Lowest level of a quantum-well structure with 250 meV barriers

In this cross-section the outer rectangles reach to infinity. The inner columns are 8, 5 and 5 nm wide, and the inner rows, from the top, 8, 4 and 5 nm high.

  1   [2]   3    4    5
 [6]  [7]  [8]  [9]  10
 11  [12] [13]  14   15
[16] [17] [18] [19]  20
 21   22   23   24   25

Brackets mark the well material, with V = 0 and effective mass m = 0.045. Elsewhere V = 250 meV and m = 0.08. Bound the lowest level E of −∇·c∇ + V in the plane, where c = (38.1/m) meV·nm², and its binding energy below the continuum of the quantum wells. Where is the coarse lower bound's slack?

Bounds, including those on the binding energy, are rounded outwards (lower ones down, upper ones up). Gaps and binding energies come from the printed bounds.

In meV and nm, c = 846.7 in the well and 476.3 outside. Motion along any one column or row costs at least that line's one-dimensional lowest level ε.

line | well widths | ε ≥
column 1, 6, 11, 16, 21 | 8 nm and 5 nm | 50.4
column 2, 7, 12, 17, 22 | unbounded | 0
column 3, 8, 13, 18, 23 | 17 nm | 17.4
column 4, 9, 14, 19, 24 | 8 nm and 5 nm | 50.4
column 5, 10, 15, 20, 25 | no well | 250
row 1, 2, 3, 4, 5 | 8 nm | 50.6
row 6, 7, 8, 9, 10 | unbounded | 0
row 11, 12, 13, 14, 15 | 13 nm | 26.1
row 16, 17, 18, 19, 20 | unbounded | 0
row 21, 22, 23, 24, 25 | no well | 250

The outermost lines put the continuum's edge between 50.4593 and 50.4594. With ε as the potential along the other axis, and the smaller c throughout, the adiabatic bound is E ≥ 17.0 by columns and 16.7 by rows. Hard walls around a 13×17 nm rectangle give E ≤ 846.7×458π²/48841 ≤ 78.4, too high to show binding.

Hersch's method gives each shared border its own number p, and adds p∫ψ² over that border to the energy on one side and −p∫ψ² on the other, which changes nothing in total. Each rectangle then separates into intervals with these Robin coefficients at their ends (c∂ψ/∂n + pψ = 0), and E is at least the lowest rectangle's level. The table gives each interval's two coefficients and its ground state, with rounded constants and coordinates measured within the rectangle, and adds up the exact levels, each rounded down.

rectangle | x ends: ground state | y ends: ground state | level ≥
1 | (open, −226): exp(0.475x) | (−230, open): exp(−0.483y) | 250 − 107.3 − 111.1 = 31.6
2 | (226, 240): cos(0.223x − 0.88) | (−100, open): exp(−0.118y) | 41.9 − 11.9 = 30.0
3 | (−240, −32): cosh(0.512(5−x) − 0.13) | (−212, open): exp(−0.445y) | 250 − 124.8 − 94.4 = 30.8
4 | (32, 246): sin(0.268(5−x) + 0.48) | (−346, open): exp(−0.727y) | 250 + 34.1 − 251.4 = 32.7
5 | (−246, open): exp(−0.517x) | (−210, open): exp(−0.441y) | 250 − 127.1 − 92.6 = 30.3
6 | (open, −102): exp(0.120x) | (240, 230): cos(0.223y − 0.90) | −12.3 + 42.2 = 29.9
7 | (102, 48): cos(0.138x − 0.72) | (30, 100): cos(0.127y − 0.27) | 16.1 + 13.7 = 29.8
8 | (−48, 144): sin(0.105(5−x) + 0.55) | (32, 212): sin(0.156(8−y) + 0.56) | 9.2 + 20.6 = 29.8
9 | (−144, 346): sinh(0.125(5−x) + 0.32) | (176, 346): sin(0.226(8−y) + 0.51) | −13.3 + 43.2 = 29.9
10 | (−346, open): exp(−0.727x) | (234, 210): sin(0.264y + 0.49) | 250 − 251.4 + 33.1 = 31.7
11 | (open, −192): exp(0.403x) | (−138, −240): cosh(0.547y − 0.59) | 250 − 77.5 − 142.5 = 30.0
12 | (192, 36): cos(0.155x − 0.97) | (84, −30): cos(0.107y − 0.75) | 20.3 + 9.6 = 29.9
13 | (−36, 244): sin(0.161(5−x) + 0.51) | (80, −32): cos(0.0992y − 0.76) | 21.8 + 8.3 = 30.1
14 | (−244, 184): cosh(0.513(5−x) + 0.98) | (−110, −176): cosh(0.444y − 0.58) | 250 − 125.5 − 93.8 = 30.7
15 | (−184, open): exp(−0.386x) | (−184, −234): cosh(0.558y − 0.85) | 250 − 71.1 − 148.3 = 30.6
16 | (open, −182): exp(0.215x) | (314, 138): cos(0.286y − 0.91) | −39.2 + 69.3 = 30.1
17 | (182, 34): cos(0.152x − 0.96) | (330, −84): sin(0.114y + 0.28) | 19.5 + 11.0 = 30.5
18 | (−34, 188): sin(0.145(5−x) + 0.58) | (328, −80): sin(0.121y + 0.30) | 17.6 + 12.4 = 30.0
19 | (−188, 364): sinh(0.202(5−x) + 0.51) | (324, 110): cos(0.277y − 0.94) | −34.5 + 64.8 = 30.3
20 | (−364, open): exp(−0.764x) | (216, 184): cos(0.350y − 0.91) | 250 − 278.3 + 58.2 = 29.9
21 | (open, −72): exp(0.151x) | (open, −314): exp(0.659y) | 250 − 10.9 − 207.1 = 32.0
22 | (72, 18): cos(0.138x − 0.83) | (open, −330): exp(0.693y) | 250 + 9.0 − 228.7 = 30.3
23 | (−18, 64): cos(0.111x + 0.33) | (open, −328): exp(0.689y) | 250 + 5.8 − 225.9 = 29.9
24 | (−64, 240): sin(0.0618(5−x) + 0.12) | (open, −324): exp(0.680y) | 250 + 1.8 − 220.5 = 31.3
25 | (−240, open): exp(−0.504x) | (open, −216): exp(0.454y) | 250 − 121.0 − 98.0 = 31.0

Hence E ≥ 29.8, set by rectangles 7 and 8. Subdividing tightens this. Each row below uses the optimal p on its grid for the lower bound, and Rayleigh–Ritz with piecewise biquadratic functions for the upper one. Those end in exponential tails.

parts per inner side | per open side | numbers p | lower | upper | gap/binding | time
1 | 1 | 40 | 30.05 | 34.30 | 22% | 9 ms
2 | 2 | 180 | 31.03 | 31.64 | 3.2% | 20 ms
4 | 4 | 760 | 31.28 | 31.41 | 0.68% | 80 ms
8 | 8 | 3120 | 31.364 | 31.398 | 0.18% | 0.4 s
16 | 17 | 13284 | 31.3880 | 31.3966 | 0.045% | 3.1 s

It binds by 19.0627 to 19.0714 meV (the table divides by the first), where the adiabatic bound allows 33.5 and the certificate 20.7.

With undivided rectangles, the best p makes all 25 levels equal, and their Lagrange multipliers act as probabilities. On the best trial state the 25 inequalities have a total slack of 31.3966 − 30.05 ≈ 1.3. The shares, uncertified, are:

rectangle | multiplier | trial probability | slack
7 | 30.7% | 32.0% | 8.9%
12 | 13.2% | 13.8% | 2.7%
8 | 12.7% | 13.2% | 4.1%
6 | 10.3% | 8.5% | 10.1%
2 | 10.0% | 7.9% | 9.4%
17 | 6.3% | 6.9% | 0.9%
13 | 6.3% | 6.5% | 0.6%
18 | 3.1% | 3.4% | 0.6%
9 | 2.9% | 2.9% | 2.5%
11 | 0.8% | 0.9% | 13.6%
16 | 0.8% | 0.8% | 2.6%
3 | 0.6% | 0.7% | 16.7%
1 | 0.7% | 0.6% | 20.0%
14 | 0.5% | 0.6% | 4.6%
19 | 0.5% | 0.6% | 1.5%
4 | 0.1% | 0.1% | 0.9%
the other nine together | 0.5% | 0.6% | 0.3%